Casimir bounds for Cr₁₃ as a 13-site fragment of the square lattice

All 13 sites are Cr³⁺ (s = 3/2). H = Σ J Sᵢ·Sⱼ over 16 bonds (model values, cm⁻¹):
J = 8 on 1–3, 2–3, 2–6, 3–4, 3–7, 4–8, 5–6, 5–10, 6–7, 6–11, 7–8, 8–9, 8–12, 9–13, 10–11, 12–13
Bound E₀, the lowest of its 6.7×10⁷ energies, by splitting H into solvable pieces.

Bounds, including those in the coupled state's steps, are rounded outwards (lower ones down, upper ones up). Gaps, the slack and its shares come from the printed numbers.

If H is a sum of pieces, E₀ is at least the sum of their lowest eigenvalues. S(A) sums the spins on the sites A, so S(A)² = Σ s(s+1) + 2Σ Sᵢ·Sⱼ. Two such spins of sizes a and b, coupled to c (written a ⊗ b → c), have S(A)·S(B) = [c(c+1) − a(a+1) − b(b+1)]/2. Images are under the 8 symmetries generated by (9 12) and (2 4)(5 9)(6 8)(10 13)(11 12).

Minimizing each bond, E₀ ≥ −16×8×(3/2)×(3/2 + 1) = −480. That would need S₃·S(1,2,4,7) = −4×3.75 = −15, below its minimum −10.5.

A star is a site with some of its neighbours. A linear program shares the couplings among stars:
  8 S₃·S(1,2,4,7) ≥ −8×(3/2)×(6 + 1) = −84
  8 S₆·S(2,5,7,11) ≥ −8×(3/2)×(6 + 1) = −84; likewise S₈·S(4,7,9,12)
  8 S₁₀·S(5,11) ≥ −8×(3/2)×(3 + 1) = −48; likewise S₁₃·S(9,12)
So E₀ ≥ −84 − 2×84 − 2×48 = −348. Bicliques such as S(2,7)·S(3,6) gain nothing.

Any state's mean energy bounds E₀ from above. A collinear state with 3, 6, 8, 10, 13 down satisfies every bond and gives −16×18 = −288. In a coupled state Sᵢ acts as gᵢS(A) (projection theorem), with g = 1 at first. Joining A to B adds the energy K times the product S(A)·S(B), where K = Σ J gᵢgⱼ over the bonds between them:
  Align S(1,2) to 3: g = 1/2.
  Align S(4,7) to 3: g = 1/2.
  Align S(5,11) to 3: g = 1/2.
  Align S(9,12) to 3: g = 1/2.
  S(9,12) with S₁₃, 3 ⊗ 3/2 → 3/2: product (3.75 − 12 − 3.75)/2 = −6, K = 2×8×(1/2) = 8, energy −48; g scales by (12 − 6)/3.75 = 8/5 and −3/5.
  S(5,11) with S₁₀, 3 ⊗ 3/2 → 3/2: product (3.75 − 12 − 3.75)/2 = −6, K = 2×8×(1/2) = 8, energy −48; g scales by (12 − 6)/3.75 = 8/5 and −3/5.
  S(4,7) with S(9,12,13), 3 ⊗ 3/2 → 9/2: product (24.75 − 12 − 3.75)/2 = 4.5, K = 0, energy 0; g scales by (12 + 4.5)/24.75 = 2/3 and 1/3.
  S(4,7,9,12,13) with S₈, 9/2 ⊗ 3/2 → 3: product (12 − 24.75 − 3.75)/2 = −8.25, K = 2×8×(1/3) + 2×8×(4/15) = 9.6, energy −79.2; g scales by (24.75 − 8.25)/12 = 11/8 and −3/8.
  S(1,2) with S(4,7,8,9,12,13), 3 ⊗ 3 → 6: product (42 − 12 − 12)/2 = 9, K = 0, energy 0; g scales by 1/2 and 1/2.
  S(1,2,4,7,8,9,12,13) with S₃, 6 ⊗ 3/2 → 9/2: product (24.75 − 42 − 3.75)/2 = −10.5, K = 2×8×(1/4) + 2×8×(11/48) = 23/3, energy −80.5; g scales by (42 − 10.5)/24.75 = 14/11 and −3/11.
  S(1,2,3,4,7,8,9,12,13) with S(5,10,11), 9/2 ⊗ 3/2 → 6: product (42 − 24.75 − 3.75)/2 = 6.75, K = 0, energy 0; g scales by (24.75 + 6.75)/42 = 3/4 and 1/4.
  S(1…5,7…13) with S₆, 6 ⊗ 3/2 → 9/2: product (24.75 − 42 − 3.75)/2 = −10.5, K = 8×(21/88) + 2×8×(1/5) + 8×(7/32) = 1509/220, energy < −72.02.
So E₀ ≤ −2×48 − 79.2 − 80.5 − 72.02 = −327.72, with S = 9/2.

method | certified E₀ | relative gap to −339.40
16 bonds | ≥ −480.00 | 41%
+ 45 stars | ≥ −348.00 | 2.5%
+ 4 bicliques | ≥ −348.00 | 2.5%
+ mixtures of S(A)², S(B)², S(A)·S(B) on pairs, ≤ 6 connected sites, stars or bicliques (0.4 s) | ≥ −348.00 | 2.5%
SDP, ⟨O†O⟩ ≥ 0 for O linear in the spins (32 moments, <0.1 s) | ≥ −480.01 | 41%
SDP, O quadratic (941 moments, 0.8 s) | ≥ −340.11 | 0.21%
collinear | ≤ −288.00 | 15%
coupled | ≤ −327.72 | 3.4%
matrix-product state (80 multiplets kept, S = 9/2, 2 s) | ≤ −339.40 | 0

Uncertified ⟨Sᵢ·Sⱼ⟩, averaged over images, in the matrix-product state (coupled state in brackets): −2.67 (−2.63) on 1–3, −2.57 (−2.52) on 2–3, −2.58 (−2.63) on 2–6, −2.51 (−2.41) on 3–7, −2.57 (−2.15) on 5–6, −2.94 (−3.00) on 5–10, −2.44 (−2.52) on 6–7. The last split's slack, −339.4 + 348 = 8.6, divides among its pieces by how far their means in that state (from unrounded correlations) exceed their minima:
piece | mean | minimum | share with images
8 S₆·S(2,5,7,11) | −81.3 | −84 | 63%
8 S₁₀·S(5,11) | −47.09 | −48 | 21%
8 S₃·S(1,2,4,7) | −82.6 | −84 | 16%